Delsarte–Yudin bounds for 93 particles on the sphere S⁴ with the Yukawa repulsion exp(−3r)/r

N = 93 classical particles lie on the unit sphere in ℝ⁵, and r is the chord between two. The energy E sums exp(−3r)/r over all 4278 pairs, and E₀ is its minimum.

Bounds are rounded outwards (lower ones down, upper ones up). Gaps come from the printed bounds.

Write exp(−3r)/r as f(t), with t = x·y = 1 − r²/2. The zonal polynomials of S⁴ are P₁ = t, P₂ = (5t² − 1)/4, P₃ = (7t³ − 3t)/4, P₄ = (21t⁴ − 14t² + 1)/8, P₅ = (33t⁵ − 30t³ + 5t)/8, P₆ = (429t⁶ − 495t⁴ + 135t² − 5)/64, … By the addition theorem, each structure factor S_k = 1 + (2/93) Σ_pairs P_k(t) is a sum of squares. For h = Σ c_k P_k,
E = 4324.5 c₀ − 46.5 h(1) + Σ_pairs (f − h) + 46.5 Σ_(k≥1) c_k S_k,
so E₀ ≥ 4324.5 c₀ − 46.5 h(1) if h ≤ f and c₁, c₂, … ≥ 0.

Where should h touch f? The uniform moments are ⟨t^j⟩ = 0, 1/5, 0, 3/35, 0, 1/21, 0, 1/33, … If S₁ to S_m vanished, a particle's 92 partners would have Σ t^j = 93⟨t^j⟩ − 1 = −1, 88/5, −1, 244/35, −1, 24/7, −1, 20/11, … up to j = m. Rule m, the Gauss or Radau quadrature for these sums, puts w partners at each root t of a polynomial. As f's derivatives are nonnegative, its Hermite interpolant there is an h ≤ f. Each has c_k ≥ 0, and proves E₀ ≥ 46.5 Σ w f. The last column is the rule's own 1 + Σ w P_(m+1)(t), which no real configuration can make negative. All entries are calculated from the unrounded t and w.
m | polynomial | t (w) | f(t) | lower bound | S_(m+1)
1 | 92t + 1 | −0.011 (92) | 0.009876 | 42.2 | −22
2 | (t + 1)(455t − 83) | −1 (15.04), 0.182 (76.96) | 0.001239, 0.01687 | 61.2 | −24
3 | 435t² + 20t − 83 | −0.460 (44.73), 0.414 (47.27) | 0.003472, 0.03595 | 86.2 | −9.4
4 | (t + 1)(581t² − 126t − 83) | −1 (4.35), −0.285 (51.65), 0.502 (36) | 0.001239, 0.005088, 0.05012 | 96.3 | −9.5
5 | 511t³ + 70t² − 199t − 10 | −0.673 (19.73), −0.050 (47.3), 0.585 (24.97) | 0.002263, 0.008936, 0.07149 | 104.74 | −4.0
6 | (t + 1)(1323t³ − 161t² − 441t + 23) | −1 (1.57), −0.546 (26.64), 0.052 (42.85), 0.617 (20.94) | 0.001239, 0.002907, 0.01166, 0.08255 | 107.31 | −2.8
7 | 903t⁴ + 420t³ − 462t² − 140t + 23 | −0.812 (7.3), −0.407 (28.41), 0.122 (37.44), 0.632 (18.85) | 0.001737, 0.003892, 0.01417, 0.08884 | 108.269 | 1.3
At m = 8, the rule has a root outside (−1, 1). Rule 7 has S₉ = 5.5, S₁₀ = 0.70, S₁₁ = −2.6, S₁₂ = 1.4, S₁₃ = 1.5.

For an explicit h of degree 5, round the nodes to −0.7, −0.7, 0, 0, 0.6, 0.6 (doubled where h is tangent). Calculated unrounded and shown to 5 decimals, f's divided differences are
order 0: 0.00215, 0.00215, 0.01016, 0.01016, 0.0764, 0.0764
order 1: 0.00412, 0.01145, 0.02663, 0.11041, 0.35178
order 2: 0.01046, 0.0217, 0.13962, 0.40228
order 3: 0.01605, 0.09071, 0.43777
order 4: 0.05743, 0.26697
order 5: 0.16118
h = 0.00215 + 0.00412(t + 0.7) + 0.01046(t + 0.7)² + 0.01605(t + 0.7)²t + 0.05743(t + 0.7)²t² + 0.16118(t + 0.7)²t²(t − 0.6)
= 0.01016 + 0.02663t + 0.01368t² + 0.04004t³ + 0.18638t⁴ + 0.16118t⁵
= 0.02887 + 0.08217 P₁ + 0.11035 P₂ + 0.10661 P₃ + 0.071 P₄ + 0.03907 P₅.
Here f − h = (t + 0.7)²t²(t − 0.6)² f⁽⁶⁾(ξ)/720 ≥ 0, h(1) = 0.4381 and E₀ ≥ 104.4.

Rule 7 violates S₁₁ ≥ 0. Linear programs go further, with h ≤ f proved in interval arithmetic.
degree | k > 7 held at S_k ≈ 0 | nearest shells t (w) with w ≥ 0.01, uncertified | lower bound | next S_k ≤ −0.002 (k ≤ 24) | seconds
11 | 11 | −0.222 (18.64), 0.158 (32.37), 0.636 (18.27) | 108.424 | S₁₂ = −0.64 | 0.07
12 | 11, 12 | −0.17 (16.98), 0.165 (30.83), 0.636 (18.22) | 108.430 | S₁₃ = −0.17 | 0.07
13 | 11, 12, 13 | −0.111 (13.5), 0.171 (29.38), 0.636 (18.17) | 108.440 | – | 0.08

The best of 1000 numerical descents has, numerically, 52 kinds of site, with t from −0.973 to 0.724. Its verified energy gives 108.440 ≤ E₀ ≤ 109.166. Random positions average 166.30, so the correlation energy (the amount that the upper bound saves) is 57.13. Relative to the correlation energy, the gap is 117% at degree 1, 84% at 2, 40% at 3, 23% at 4, 7.7% at 5, 3.2% at 6, 1.6% at 7, 1.3% at 11, 1.3% at 12 and 1.3% at 13.

Of the remaining gap of 0.726, Σ (f − h) supplies 47.3% (all shares are uncertified, and from unrounded values). Here the trial's pairs are assigned to the relaxed optimum's nearest shell in t:
r | partners, relaxed | partners, trial | share of gap
0.853 | 18.2 | 18.84 | 36.0%
1.288 | 29.4 | 27.57 | 3.3%
1.491 | 13.5 | 14.13 | 0.1%
1.625 | 8.20 | 10.6 | under 0.1%
1.742 | 17.7 | 15.38 | 0.4%
1.922 | 5.07 | 5.48 | 7.5%
The S_k supply 52.7%, with 6.3% from those that the next table leaves out. Forbidding P_k at degree 13 adds the last column to the relative gap. A 0 means zero within the solvers' tolerance.
k | c_k | relaxed S_k | trial S_k | share of gap | loss
1 | 0.0901 | 0 | 2.4×10⁻⁶ | under 0.1% | 166%
2 | 0.130 | 0 | 0.00036 | 0.3% | 104%
5 | 0.0722 | 0 | 0.0080 | 3.7% | 18%
6 | 0.0356 | 0 | 0.021 | 4.8% | 5.5%
7 | 0.0129 | 0 | 0.29 | 24.2% | 1.3%
8 | 0 | 2.0 | 2.5 | 0% | 0
9 | 0 | 4.1 | 2.6 | 0% | 0
10 | 0 | 0.47 | 0.67 | 0% | 0
11 | 0.00305 | 0 | 0.34 | 6.6% | 0.30%
13 | 0.00130 | 0 | 0.82 | 6.8% | 0.017%

No slack term can exceed the gap, so a ground state has every r ≥ 0.31 (by interval bounds on the last f − h; the trial's least is 0.743) and S₁ ≤ 0.726/(46.5c₁) ≤ 0.18, or |Σx| ≤ 4.1.